Two-sided bounds on the three lowest D° levels of charges −3, −2, +6 with masses 1, 1, ∞

Particles 1, 2 and 3 have charges −3, −2, +6 and masses 1, 1, ∞, and move in continuous space. With ħ = 1,
H = p₁²/2 + p₂²/2 − 18/r₁ − 12/r₂ + 6/r₁₂,
where r₁ and r₂ are measured from particle 3.
The D° sector has L = 2 and odd parity. It has no s orbitals, so its continuum starts at E∞ = −40.5, the 2p energy of the pair (1, 3). Enclose its lowest levels E₁ ≤ E₂ ≤ E₃, relative to the binding energies Bₖ = E∞ − Eₖ.

Bounds and the final ranges are rounded outwards (lower ends down, upper ends up). Gaps, shortfalls and percentages in the text come from the printed numbers, unless stated otherwise.

Dropping the repulsion. Removing the positive term 6/r₁₂ lowers every level and leaves the hydrogenic energies −162/n₁² − 72/n₂², of which those with both particles above 2p lie in the continuum. So E₁ ≥ −48.5000 (2p3d), E₂ ≥ −45.0000 (2p4d), E₃ ≥ −43.3800 (2p5d) and E₄ ≥ −42.5000 (2p6d). Particle 1's orbital is named first, and the two are coupled to L = 2. The radial functions begin 2p ∝ r₁ exp(−9r₁), 3d ∝ r₂² exp(−4r₂), 4d ∝ r₂²(1 − r₂) exp(−3r₂), 5d ∝ r₂²(1 − 1.6r₂ + 0.549r₂²) exp(−2.4r₂) and 6d ∝ r₂²(1 − 2r₂ + (8/7)r₂² − (4/21)r₂³) exp(−2r₂).

Bazley's projection. Part of the repulsion can be put back: summed over the lowest j of these states, Cauchy–Schwarz gives 1/r₁₂ ≥ Σ |m⟩(D⁻¹)ₘₙ⟨n| with Dₘₙ = ⟨m|r₁₂|n⟩. For 2p3d, 2p4d, 2p5d and 2p6d,
D ≈ [0.923, −0.271, −0.104, −0.0606; −0.271, 1.78, −0.507, −0.197; −0.104, −0.507, 2.89, −0.787; −0.0606, −0.197, −0.787, 4.26],
6D⁻¹ ≈ [6.94, 1.24, 0.536, 0.255; 1.24, 3.83, 0.810, 0.344; 0.536, 0.810, 2.37, 0.483; 0.255, 0.344, 0.483, 1.52],
whose diagonal keeps 92%, 89%, 85% and 78% of their mean repulsions 7.56, 4.32, 2.79 and 1.95. Adding such a matrix, unrounded, to the j energies and diagonalizing gives the bounds below, for some of the j tried. States left out keep their energies, and are named in brackets where they set a bound.
j | up to | E₁ ≥ | E₂ ≥ | E₃ ≥ | E₄ ≥
1 | 2p3d | −45.0000 (2p4d) | −43.3800 (2p5d) | −42.5000 (2p6d) | −41.9964
2 | 2p4d | −43.3800 (2p5d) | −42.6223 | −42.5000 (2p6d) | −41.9694 (2p7d)
3 | 2p5d | −42.6264 | −42.5000 (2p6d) | −41.9694 (2p7d) | −41.6393
4 | 2p6d | −42.6264 | −41.9694 (2p7d) | −41.6768 | −41.6250 (2p8d)
5 | 2p7d | −42.6264 | −41.6769 | −41.6250 (2p8d) | −41.3889 (2p9d)
6 | 2p8d | −42.6264 | −41.6769 | −41.3889 (2p9d) | −41.2462
7 | 2p9d | −42.6264 | −41.6769 | −41.2462 | −41.2200 (2p10d)
8 | 2p10d | −42.6264 | −41.6769 | −41.2462 | −41.0951 (2p11d)
9 | 2p11d | −42.6264 | −41.6769 | −41.2462 | −41.0151
14 | 2p16d | −42.6264 | −41.6768 | −41.2462 | −41.0151

Temple and Lehmann. Take the bound on E₄, rounded down, as ρ = −41.016. No level lies between E₃ and ρ, so (H − E₃)(H + 41.016) ≥ 0. Any ψ with ⟨H⟩ < −41.016 and variance σ² then gives E₃ ≥ ⟨H⟩ − σ²/(−41.016 − ⟨H⟩). Temple's bound uses the third Rayleigh–Ritz function, and Lehmann's the function that maximizes the right-hand side, among
ψ = [Aw₂P(Ω) + Aw₁P(Ω − 2)] exp(−9r₁ − 0.92r₂) + [Aw₂P(Ω − 1) + Aw₁P(Ω − 2)] exp(−10r₁ − 10r₂),
where wⱼ = xⱼ + iyⱼ, A = w₁z₂ − z₁w₂, and each P(n) is any polynomial of degree n in r₁, r₂, r₁₂ (absent for n < 0). For φ = Aw₂ exp(−9r₁ − 0.92r₂), with θᵢ the angle at particle i,
Hφ/φ ≈ −40.9232 − 9.24/r₂ + 6/r₁₂,
[H, r₁₂]φ/φ ≈ −5/r₁₂ + 9 cos θ₁ + 0.92 cos θ₂ + w₁/(w₂r₁₂),
so a factor 1 + 1.5r₁₂ cancels φ's pole at r₁₂ = 0. The table gives the Ritz upper bound, that function's variance, the two lower bounds, and the gap from Lehmann to Ritz.
Ω | terms | Ritz | σ² | Temple | Lehmann | gap/B₃ | seconds
1 | 5 | −14.66 | 187 | – | – | – | 0.02
2 | 16 | −41.153 | 0.0755 | −41.71 | −41.28 | 0.17 | 0.06
3 | 38 | −41.210 | 0.133 | −41.90 | −41.253 | 0.058 | 0.1
4 | 75 | −41.231 | 0.0840 | −41.63 | −41.249 | 0.024 | 0.3
5 | 131 | −41.2357 | 0.0240 | −41.35 | −41.2453 | 0.013 | 0.7
6 | 210 | −41.2364 | 0.00489 | −41.259 | −41.2409 | 0.0061 | 2
Up to Ω = 1 the Ritz value exceeds −41.016, so no lower bound is given. Interval arithmetic certifies −41.2409 ≤ E₃ ≤ −41.2364, and the upper bound gives the scale B₃ ≈ 0.7364.

A certificate of 10 terms:
ψ = (1 + 1.5r₂ + 0.12r₁₂ − 1.4r₂² − 0.071r₂r₁₂ + 0.22r₂³ + 0.0091r₂²r₁₂) Aw₂ exp(−9r₁ − 0.92r₂) + (4.6 − 11r₁₂ + 140r₂r₁₂) Aw₂ exp(−10r₁ − 10r₂)
has ⟨H⟩ ≈ −41.1048 and σ² ≈ 0.0132. Subtracting 0.0132/0.0888 gives E₃ ≥ −41.254, which is 0.024 B₃ short of the upper bound. Refitting without each term in turn, with unrounded coefficients, multiplies the shortfall by 1.0, 1.0, 1.1, 1.3, 1.1, 2.2, 1.1, 1.0, 1.0, 1.0. With so few terms the bound is still weaker than Bazley's −41.2462.

Lehmann's bound on E₃ at Ω = 4, with other proved values of ρ, each rounded down, and its shortfall from the upper bound −41.2364:
level that ρ bounds, and how | ρ | E₃ ≥ | shortfall/B₃
E₄, Bazley, j = 7 | −41.22 | −41.62 | 0.52
E₄, as above | −41.016 | −41.249 | 0.017

Level 2. The lower bound on E₃, rounded down, now serves as ρ = −41.241, with
ψ = [Aw₂P(Ω) + Aw₁P(Ω − 2)] exp(−9r₁ − 1.2r₂) + [Aw₂P(Ω − 1) + Aw₁P(Ω − 2)] exp(−10r₁ − 10r₂). Its first term has Hφ/φ ≈ −41.22 − 8.4/r₂ + 6/r₁₂.
Ω | terms | Ritz | σ² | Temple | Lehmann | gap/B₂ | seconds
1 | 5 | −41.56 | 0.117 | −41.93 | −41.78 | 0.19 | 0.02
2 | 16 | −41.635 | 0.188 | −42.12 | −41.677 | 0.036 | 0.05
3 | 38 | −41.653 | 0.117 | −41.94 | −41.668 | 0.013 | 0.09
4 | 75 | −41.6567 | 0.0365 | −41.745 | −41.6641 | 0.0064 | 0.2
5 | 131 | −41.6572 | 0.00797 | −41.677 | −41.6615 | 0.0037 | 0.7
6 | 210 | −41.6573 | 0.00138 | −41.6607 | −41.6586 | 0.0011 | 2
At Ω = 2, by the unrounded values, Lehmann gives up about 0.22 in ⟨H⟩ to cut σ² from 0.188 to 0.0455. So −41.6586 ≤ E₂ ≤ −41.6573, and the upper bound gives the scale B₂ ≈ 1.157.

A certificate of 9 terms:
ψ = (r₂ + 0.065r₁₂ − 0.22r₂² − 0.2r₁r₂ + 0.2r₁r₁₂ − 0.012r₁₂² − 0.077r₂³ + 0.072r₁r₂² − 0.071r₁r₂r₁₂) Aw₂ exp(−9r₁ − 1.2r₂)
has ⟨H⟩ ≈ −41.40276 and σ² ≈ 0.04323. Subtracting 0.04323/0.16176 gives E₂ ≥ −41.671, which is 0.012 B₂ short of the upper bound. Refitted without each term in turn, the shortfall grows by factors of 2.9, 1.1, 1.2, 1.1, 1.1, 1.2, 2.0, 1.2, 1.2.

What mattered for E₂. With the space at Ω = 4 restricted in one way at a time, the unrounded bounds lie this far from the unrounded Ritz value at Ω = 6, in units of B₂:
restriction | terms | Ritz above | Lehmann below
full space | 75 | 5.0e-4 | 0.0058
without exp(−10r₁ − 10r₂) | 45 | 0.0031 | 0.0067
no r₁₂ in P | 37 | 0.0035 | 0.014
even powers of r₁₂ in P | 49 | 0.0014 | 0.0080
P linear in r₁₂ | 59 | 5.1e-4 | 0.0059
P quadratic in r₁₂ | 70 | 5.0e-4 | 0.0058
only the factor Aw₂ | 55 | 7.0e-4 | 0.0060
exact cusps for each factor and exponential | 46 | 0.036 | 0.0068

Level 1. The lower bound on E₂, rounded down, now serves as ρ = −41.659, with
ψ = [Aw₂P(Ω) + Aw₁P(Ω − 2)] exp(−9r₁ − 3.4r₂) + [Aw₂P(Ω − 1) + Aw₁P(Ω − 2)] exp(−10r₁ − 10r₂). Its first term has Hφ/φ ≈ −46.28 − 1.8/r₂ + 6/r₁₂.
Ω | terms | Ritz | σ² | Temple | Lehmann | gap/B₁ | seconds
0 | 1 | −41.7957 | 4.945 | −78 | −78 | 17 | 0.01
1 | 5 | −42.4436 | 1.296 | −44.1 | −43.11 | 0.32 | 0.02
2 | 16 | −42.5583 | 0.311 | −42.91 | −42.606 | 0.023 | 0.07
3 | 38 | −42.5749 | 0.0537 | −42.634 | −42.5794 | 0.0022 | 0.2
4 | 75 | −42.57688 | 0.00653 | −42.5840 | −42.57722 | 1.6e-4 | 0.4
5 | 131 | −42.577055 | 6.03e-4 | −42.57772 | −42.577081 | 1.3e-5 | 0.9
6 | 210 | −42.5770677 | 4.65e-5 | −42.577119 | −42.5770697 | 9.6e-7 | 2
At Ω = 2, by the unrounded values, Lehmann gives up about 0.019 in ⟨H⟩ to cut σ² from 0.311 to 0.0576. So −42.5770697 ≤ E₁ ≤ −42.5770677, and the upper bound gives the scale B₁ ≈ 2.077.

A certificate of 8 terms:
ψ = (r₂ + 0.087r₁₂ − 0.68r₂² − 0.27r₁r₂ + 0.27r₁r₁₂ + 0.48r₂³) Aw₂ exp(−9r₁ − 3.4r₂) + (0.48 + 4.2r₂r₁₂) Aw₂ exp(−10r₁ − 10r₂)
has ⟨H⟩ ≈ −42.5708 and σ² ≈ 0.0375. Subtracting 0.0375/0.9118 gives E₁ ≥ −42.612, which is 0.017 B₁ short of the upper bound. Refitted without each term in turn, the shortfall grows by factors of 13, 2.3, 3.0, 2.5, 2.6, 5.6, 3.1, 1.7.

Where the slack in E₁ is. By quadrature, each range of the larger distance holds these shares of the Ritz function's probability and variance:
max(r₁, r₂) | probability at Ω = 4 | σ² at Ω = 2 | σ² at Ω = 4
below 0.1 | < 0.1% | 2.9% | 9.6%
0.1 to 0.4 | 0.2% | 62.8% | 64.9%
0.4 to 2 | 73.0% | 28.0% | 18.0%
2 to 4 | 26.6% | 6.2% | 4.8%
above 4 | 0.2% | 0.1% | 2.7%

Bazley's slack. At j = 14, with an eigenvector of about 0.732 2p3d − 0.674 2p4d + 0.094 2p5d − 0.0022 2p7d + …, the bound E₁ ≥ −42.6264 falls short of the best upper bound by 0.024 B₁. By the unrounded bounds, adding the single state 3p3d recovers 5.1% of the shortfall, 3d3p 7.8%, 3d4p 0.54%, 3d4f 32% and 4p3d 0.47%. Adding 3p4d recovers under 0.001%. These gains needn't add, and these states together recover 44%.

What follows. Far out, particle 2 feels −6/r, so B = 18/ν² defines an effective quantum number ν. The last 3 columns show how far each lower bound falls short of the best upper one, divided by that level's scale.
k | Bₖ | ν | no repulsion | Bazley | Lehmann
1 | 2.0770677 to 2.0770697 | 2.943 to 2.944 | 2.9 | 0.024 | 9.6e-7
2 | 1.1573 to 1.1586 | 3.941 to 3.944 | 2.9 | 0.017 | 0.0011
3 | 0.7364 to 0.7409 | 4.92 to 4.95 | 2.9 | 0.013 | 0.0061